XY ring of four spins with a uniform cavity mode

With Pauli matrices X, Y, Z, and no cut-off on the quanta, whose energy is the unit,
H = h + a†a + gV(a + a†), g = 0.5,
h = −0.25(X₁X₂ + Y₁Y₂ + X₁X₄ + Y₁Y₄ + X₂X₃ + Y₂Y₃ + X₃X₄ + Y₃Y₄),
V = X₁ + X₂ + X₃ + X₄.
Enclose the lowest energy E.

Bounds, which may include a small safety margin, are rounded outwards (lower ones down, upper ones up). Gaps come from the printed numbers.

h has the lowest level −1.414. With |A|² = A†A, dropping |a + gV|² leaves h − 0.25V² ≥ −5.100, where
V² = 4 + 2(X₁X₂ + X₁X₃ + X₁X₄ + X₂X₃ + X₂X₄ + X₃X₄).
The bound ignores the commutators
C = [h, V] = 0.5i(Y₁Z₂ + Z₁Y₂ + Y₁Z₄ + Z₁Y₄ + Y₂Z₃ + Z₂Y₃ + Y₃Z₄ + Z₃Y₄),
D = [V, C] = 2(Y₁Y₂ − Z₁Z₂ + Y₁Y₄ − Z₁Z₄ + Y₂Y₃ − Z₂Z₃ + Y₃Y₄ − Z₃Z₄),
C†C = 2 + 0.5(X₁X₂ + X₁X₄ + X₂X₃ + X₃X₄) + Y₁Y₃ + Z₁Z₃ + Y₂Y₄ + Z₂Z₄ + 0.5(Y₁Y₂Z₃Z₄ + Y₁Z₂Z₃Y₄ + Z₁Y₂Y₃Z₄ + Z₁Z₂Y₃Y₄) + Y₁Z₂Y₃Z₄ + Z₁Y₂Z₃Y₄.

Eigenstates have ⟨[H, Va]⟩ = ⟨(C − V)a − gV²⟩ = 0. Adding cg times this and its adjoint turns the square into |a + g(1 − c)V − gcC|², and leaves h − g²[(1 + c²)V² − c(1 − c)D + c²C†C]. Its lowest level, a lower bound on E for any c, is at least −5.087 at c = 0.02, −5.082 at 0.03, −5.076 at 0.05, −5.082 at 0.1 and −5.136 at 0.15 (near the best of eleven values tried, 8 ms in all). For c = 0.05 the operator is
h − 0.250625V² + 0.011875D − 0.000625C†C = −1.00375 − 0.7515625(X₁X₂ + X₁X₄ + X₂X₃ + X₃X₄) − 0.22625(Y₁Y₂ + Y₁Y₄ + Y₂Y₃ + Y₃Y₄) − 0.02375(Z₁Z₂ + Z₁Z₄ + Z₂Z₃ + Z₃Z₄) − 0.50125(X₁X₃ + X₂X₄) − 0.000625(Y₁Y₃ + Z₁Z₃ + Y₂Y₄ + Z₂Z₄) − 0.0003125(Y₁Y₂Z₃Z₄ + Y₁Z₂Z₃Y₄ + Z₁Y₂Y₃Z₄ + Z₁Z₂Y₃Y₄) − 0.000625(Y₁Z₂Y₃Z₄ + Z₁Y₂Z₃Y₄).

The adiabatic bound works with the coordinate q = (a + a†)/2 instead. The zero-point energy of an oscillator of frequency κ gives a†a ≥ (1 − κ²)q² − (1 − κ)/2, and what is left can be minimized at each q. The lowest level of h + qV is concave in q, so it lies above its chords, and its slope is at most 4 in size. At q = 0, ±0.4, …, ±2.4 it is at least −1.415, −2.701, −4.261, −5.844, −7.434, −9.028, −10.624. With κ = 0.05 the worst piece is −1.058 − 3.985q + 0.9975q² − 0.475, at q ≈ 1.997, so E ≥ −5.514. A finer and wider grid gives −5.513 at κ = 0.05, and a coherent state at q = 2 gives E ≤ −5.027.

Ritz gives −2.685 with 1 quantum, −3.507 with 2, −4.412 with 4, −4.969 with 8 and −5.029435 with 16. From below, E ≥ x if every 16×16 pivot Fₙ = h + n − x − (n + 1)g²VFₙ₊₁⁻¹V is positive, where a completed square shows Fₙ ≥ n/2 for large n. With that and Ritz at 36 quanta, E is in [−5.0294457, −5.0294456] (50 ms). Relative to the shift from h's level (≈ 3.62) the gaps are 1.9% (square), 1.3% (commutator) and 13% (adiabatic).

uncertified means | h | V² | D | C†C
lowest level at c = 0 | −1.18 | 15.68 | 3.13 | 0.16
at c = 0.05 | −1.15 | 15.79 | 2.56 | 0.10
Ritz state, with ⟨a†a⟩ ≈ 4.0 | −1.06 | 15.94 | 0.94 | 4.00

As g varies, with the lower bounds on the left:
g | square | commutator (c) | adiabatic (κ) | E | coherent state
0.125 | −1.605 | −1.591 (0.2) | −1.751 (0.6) | [−1.556, −1.555] | −1.453
0.25 | −2.240 | −2.209 (0.15) | −2.525 (0.25) | [−2.126, −2.125] | −2.086
0.375 | −3.403 | −3.371 (0.1) | −3.769 (0.1) | [−3.302, −3.301] | −3.295
0.5 | −5.100 | −5.076 (0.05) | −5.513 (0.05) | [−5.030, −5.029] | −5.027
0.75 | −10.050 | −10.036 (0.03) | −10.511 (0.05) | [−10.014, −10.013] | −10.013
1 | −17.030 | −17.021 (0.02) | −17.508 (0) | [−17.008, −17.007] | −17.007